Forces and potentials from energy bounds for ¹A₁, ³B₁ and ¹B₁ in Li₂H₂⁶⁺ (regular tetrahedron, R = 1.25 bohr)

Two electrons move in the continuum around fixed nuclei: Li(1), Li(2), H(1) and H(2) form a regular tetrahedron of edge R, where R = 1.25. In atomic units Ĥ = h₁ + h₂ + 1/r₁₂, with h = −∇²/2 − 3/r_Li(1) − 3/r_Li(2) − 1/r_H(1) − 1/r_H(2). Energies omit the nuclear repulsion, 1/1.25 + 4·3/1.25 + 9/1.25 = 17.6. The point group is C2v, with Li(1) at (0.63, 0, 0.22), Li(2) at (−0.63, 0, 0.22), H(1) at (0, −0.63, −0.66) and H(2) at (0, 0.63, −0.66). In each of the sectors ¹A₁ (totally symmetric), ³B₁ (transforming like x) and ¹B₁, the levels are E₀ ≤ E₁ ≤ …, with each multiplet counted once. What does an enclosure of E₀ prove about the exact state?

Bounds are rounded outwards (lower ones and ρ down, upper ones up), and the factor 2λ + 2c − s is rounded up. Relative widths come from the printed numbers.

Certified lower bounds on the levels of h include −9.103 (1a₁), −7.870 (1b₁), −5.409 (2a₁) and −3.536 (2b₁). Their sums bound the levels of Ĥ, as the repulsion is positive. Bazley's projection, 1/r₁₂ ≥ (Q r₁₂ Q)⁻¹ with Q spanned by the pairs of 38 orbitals, restores part of it:

sector | some low configurations without repulsion | Bazley's E₀ ≥ | Bazley's E₁ ≥
¹A₁ | (1a₁)² −18.206, (1b₁)² −15.740, 1a₁ 2a₁ −14.512 | −16.989 | −14.463
³B₁ | 1a₁ 1b₁ −16.973, 1b₁ 2a₁ −13.279, 1a₁ 2b₁ −12.639 | −16.150 | −12.490
¹B₁ | 1a₁ 1b₁ −16.973, 1b₁ 2a₁ −13.279, 1a₁ 2b₁ −12.639 | −15.330 | −12.447

A normalized ψ of K correlated Gaussians has λ = ⟨Ĥ⟩ and r = (Ĥ − λ)ψ. Even with half its kinetic energy, h is certified to stay above −14.4. So with T the electrons' kinetic energy and any s > 0, Ĥ + c ≥ (T + s)/2 for c = 28.8 + s/2. Given ρ ≤ E₁ and μ ≥ ⟨r|(Ĥ + c)⁻¹|r⟩, the weighted Temple inequality bounds λ − E₀ by ε = μ(ρ + c)/(ρ − λ). Where Bazley's bound on E₀ is closer, ε is the distance to that. The part χ of ψ orthogonal to the exact state lies above ρ and has ⟨χ|Ĥ − E₀|χ⟩ ≤ ε, so ‖χ‖² ≤ b = ε/(ρ − λ) and ⟨χ|T|χ⟩ ≤ τ = 2ε + (2λ + 2c − s)b. By hydrogen's inequality ⟨χ|1/r|χ⟩ ≤ ‖χ‖‖∇χ‖, its 1/r₁₂ is at most √(bτ), and its Σ1/r over both electrons twice that. For an operator A ≥ 0, √⟨A⟩ obeys the triangle inequality, so the exact mean lies between the two values (√⟨ψ|A|ψ⟩ ± √⟨χ|A|χ⟩)², once the larger is divided by 1 − b. Each step is rounded outwards, with μ covering the rounding of λ, and each ± has one more unit in its last digit for the rounding of the root before it.

¹A₁ has ρ = −14.463, s = 5 and c = 31.3. Some smaller bases give:

K | λ | μ | ε | b | τ | √(T in ψ) ± √τ | exact T
16 | −16.9233 | 0.0127 | 0.0657 | 0.0268 | 0.769 | 2.730 ± 0.878 | [3.4, 13.4]
32 | −16.9283 | 0.00150 | 0.0103 | 0.00418 | 0.120 | 2.731 ± 0.348 | [5.6, 9.6]
64 | −16.92890 | 0.000178 | 0.00122 | 0.000495 | 0.0142 | 2.731 ± 0.121 | [6.8, 8.2]

At K = 128 (44 s), λ = −16.928965 and μ = 1.76×10⁻⁵. Rounding up, ε = 0.000121, b = 0.000121/2.465965 = 4.91×10⁻⁵, τ = 2·0.000121 + 23.75·4.91×10⁻⁵ = 0.00141 and √(bτ) = 0.000264.

A | mean in ψ | its root ± √(bound in χ) | exact mean | relative width
T | 7.46017 | 2.7313 ± 0.0377 | [7.25, 7.67] | 5.6%
1/r₁₂ | 1.14154 | 1.0684 ± 0.0164 | [1.106, 1.177] | 6.2%
Σ1/r_Li(1) | 3.66634 | 1.9148 ± 0.0231 | [3.57, 3.76] | 5.2%
Σ1/r_H(1) | 1.76630 | 1.3290 ± 0.0231 | [1.70, 1.83] | 7.4%

³B₁ has ρ = −12.49, s = 5 and c = 31.3. Some smaller bases give:

K | λ | μ | ε | b | τ | √(T in ψ) ± √τ | exact T
16 | −16.1284 | 0.00605 | 0.0216 | 0.00594 | 0.194 | 3.121 ± 0.442 | [7.1, 12.8]
32 | −16.13062 | 0.000678 | 0.00351 | 0.000965 | 0.0315 | 3.121 ± 0.179 | [8.6, 11.0]
64 | −16.130858 | 7.80×10⁻⁵ | 0.000403 | 0.000111 | 0.00362 | 3.1206 ± 0.0603 | [9.36, 10.12]

At K = 128 (40 s), λ = −16.1308831 and μ = 1.02×10⁻⁵. Rounding up, ε = 0.0000527, b = 0.0000527/3.6408831 = 1.45×10⁻⁵, τ = 2·0.0000527 + 25.34·1.45×10⁻⁵ = 0.000473 and √(bτ) = 8.29×10⁻⁵.

A | mean in ψ | its root ± √(bound in χ) | exact mean | relative width
T | 9.73837 | 3.1206 ± 0.0219 | [9.60, 9.88] | 2.9%
1/r₁₂ | 0.818515 | 0.90472 ± 0.00912 | [0.802, 0.836] | 4.2%
Σ1/r_Li(1) | 3.89129 | 1.9726 ± 0.0130 | [3.84, 3.95] | 2.8%
Σ1/r_H(1) | 1.67002 | 1.2923 ± 0.0130 | [1.636, 1.704] | 4.1%

¹B₁ has ρ = −12.447, s = 5 and c = 31.3. Some smaller bases give:

K | λ | μ | ε | b | τ | √(T in ψ) ± √τ | exact T
16 | −15.1759 | 0.0110 | 0.0760 | 0.0279 | 0.913 | 2.905 ± 0.957 | [3, 16]
32 | −15.1801 | 0.00172 | 0.0119 | 0.00436 | 0.143 | 2.905 ± 0.380 | [6.3, 10.9]
64 | −15.18074 | 0.000189 | 0.00131 | 0.000480 | 0.0157 | 2.905 ± 0.127 | [7.7, 9.2]

At K = 128 (39 s), λ = −15.180810 and μ = 2.59×10⁻⁵. Rounding up, ε = 0.000179, b = 0.000179/2.733810 = 6.55×10⁻⁵, τ = 2·0.000179 + 27.24·6.55×10⁻⁵ = 0.00215 and √(bτ) = 0.000376.

A | mean in ψ | its root ± √(bound in χ) | exact mean | relative width
T | 8.44025 | 2.9052 ± 0.0465 | [8.17, 8.72] | 6.5%
1/r₁₂ | 1.64552 | 1.2828 ± 0.0195 | [1.59, 1.70] | 6.7%
Σ1/r_Li(1) | 3.64205 | 1.9084 ± 0.0276 | [3.53, 3.75] | 6.0%
Σ1/r_H(1) | 1.70713 | 1.3066 ± 0.0276 | [1.63, 1.79] | 9.4%

The total energy E is E₀ ∈ [λ − ε, λ] plus the centres' own 17.6. The virial theorem gives the force on a uniform stretch, −R dE/dR = E + ⟨T⟩:

state | E | E + ⟨T⟩ | dE/dR | the frame tends to
¹A₁ | [0.6709, 0.6711] | [7.9209, 8.3411] | [−6.68, −6.33] | expand
³B₁ | [1.4690, 1.4692] | [11.0690, 11.3492] | [−9.08, −8.85] | expand
¹B₁ | [2.4190, 2.4192] | [10.5890, 11.1392] | [−8.92, −8.47] | expand

The exact means are ordered (with overlapping ones in braces) as follows.
T: ¹A₁ < ¹B₁ < ³B₁
1/r₁₂: ³B₁ < ¹A₁ < ¹B₁
Σ1/r_Li(1): {¹B₁, ¹A₁} < ³B₁
Σ1/r_H(1): {¹B₁, ³B₁, ¹A₁}